SiH₃ torsion in (chlorodifluoromethyl)silane: the A–E splitting

The SiH₃ group of (chlorodifluoromethyl)silane (SMILES FC(F)([SiH3])Cl) turns about its Si–C bond. In cm⁻¹, on 2π-periodic functions,

H = −2.9 d²/dφ² + V, V = 872(1 − cos 3φ)/2 + 10(1 − cos 6φ)/2.

V was fitted to MP2/def2-TZVP energies along a relaxed scan, and F = 2.9 comes from the reduced moment of inertia; the rounded numbers define H.

H mixes the waves exp(imφ) only within a class of m modulo 3. Let E_A and E_E be the lowest levels for m ≡ 0 and m ≡ 1, and bound δ = E_E − E_A. All claims are about this model, not about experiment.

Bounds, including derived ones, are rounded outwards (lower ones down, upper ones up). Widths, ratios and the difference of two Ritz values come from the printed numbers.

With c = cos 3φ, V = 446 − 436c − 10c² ≥ 0. The positive function exp(bc) has local energy Hψ/ψ = V + 26.1(bc − b²(1 − c²)). At b = 2.82 that is 238.4424 − 362.398c + 197.5576c², least at c = 0.917, so by Barta's inequality both levels are at least 72.24.

In plane waves the diagonal is 2.9m² + 441, and m is coupled to m ± 3 by −218 and to m ± 6 by −2.5. For E_E keep the 7 waves m = −8, −5, −2, 1, 4, 7, 10, whose diagonal entries are 626.6, 513.5, 452.6, 443.9, 487.4, 583.1, 731. The lowest eigenvector of this block is about (0.138, 0.342, 0.539, 0.579, 0.429, 0.220, 0.075), and gives E_E ≤ 77.38.

Since V ≥ 0 and E_E ≤ 77.4, on the omitted waves H − E_E is at least the diagonal matrix 2.9m² − 77.4, which is 273.5 at m = −11, 412.7 at m = 13, 491 at m = −14 and 665 at m = 16, and larger beyond. Eliminating them (a Schur complement) therefore takes at most Σₘ H_am H_mb/(2.9m² − 77.4) from the block, as a matrix in a and b. The corners lose 218²/273.5 + 2.5²/491 = 173.78 at m = −8 and 218²/412.7 + 2.5²/665 = 115.16 at m = 10; the off-diagonal entries beside them lose 1.99 and 1.32, and the diagonal loses 0.0229 at m = −5 and 0.0151 at m = 7. With 70.99 subtracted from its diagonal, the lowered block has the positive pivots 381.8, 315.7, 229.1, 162.1, 116.7, 92.20, 0.30. So E_E ≥ 70.99.

Keeping more waves of least |m| in each class gives (fewer than 3 do not bound δ, and are left out):

waves | E_A | E_E | δ | width/final δ | time
3 | ≤ 144.3 | ≤ 146.8 | no bound | – | 4 ms
5 | [8, 89] | [−98, 90] | [−187, 82] | 2.0×10⁹ | 20 ms
7 | [72.67, 76.95] | [70.99, 77.38] | [−6, 5] | 8.2×10⁷ | 30 ms
9 | [75.16, 75.40] | [75.09, 75.45] | [−0.31, 0.29] | 4500000 | 50 ms
11 | [75.2636, 75.2719] | [75.261, 75.276] | [−0.011, 0.013] | 180000 | 70 ms
13 | [75.26633, 75.26653] | [75.26627, 75.26666] | [−0.00026, 0.00033] | 4400 | 90 ms
15 | [75.2663814, 75.2663847] | [75.2663807, 75.2663877] | [−4×10⁻⁶, 7×10⁻⁶] | 82 | 100 ms
17 | [75.266382134, 75.266382170] | [75.266382259, 75.266382345] | [0.8×10⁻⁷, 2.2×10⁻⁷] | 1.0 | 100 ms
19 | [75.26638214076, 75.26638214105] | [75.26638227464, 75.26638227539] | [1.335×10⁻⁷, 1.347×10⁻⁷] | 0.0090 | 200 ms
21 | [75.2663821408089, 75.2663821408106] | [75.2663822747570, 75.2663822747618] | [1.339464×10⁻⁷, 1.339529×10⁻⁷] | 4.9×10⁻⁵ | 200 ms

With 3 waves the omitted floor, 104.4 at |m| = 6, is not above the rounded upper bound 144.3, so E_A has no Schur bound. Barta's bound misses E_A by 3.0, or 2.2×10⁷ times δ, and the Schur bound overtakes it with 7 waves. The two levels' brackets separate with 17 waves. The difference of two Ritz values is no bound: with 15 waves it is 3.0×10⁻⁶. For (chlorodifluoromethyl)silane the splitting is 4.0156 to 4.0159 kHz, 4.62×10⁻⁸ of the free rotor's value 2.9 cm⁻¹.

Changing one thing at a time:

change | waves | E_A | δ | lower end/1.339464×10⁻⁷
SiD₃ (F = 1.51) | 29 | [54.692, 54.693] | [1.439×10⁻¹¹, 1.440×10⁻¹¹] | 0.000107
SiT₃ (F = 1.05) | 33 | [45.743, 45.744] | [2.128×10⁻¹⁴, 2.129×10⁻¹⁴] | 1.59×10⁻⁷
cos 6φ term dropped | 21 | [73.761, 73.762] | [1.51821×10⁻⁷, 1.51824×10⁻⁷] | 1.13
coefficient 872 lowered to 740 | 21 | [69.427, 69.428] | [7.248×10⁻⁷, 7.249×10⁻⁷] | 5.41
coefficient 872 raised to 1000 | 23 | [80.529, 80.530] | [2.906×10⁻⁸, 2.907×10⁻⁸] | 0.217

Without the term in cos 6φ H is Mathieu's operator with q = 872/26.1 ≈ 33.4100. The deep-well formula 156.6·√(2/π)·q^(3/4)·exp(−4√q) gives 1.579×10⁻⁷, which is 1.04 times the certified 1.51821×10⁻⁷.

Gaps and ratios use the printed bounds unless stated. Intermediate decimals and uncertified values are each rounded from full precision. The final splitting is the row with 21 waves.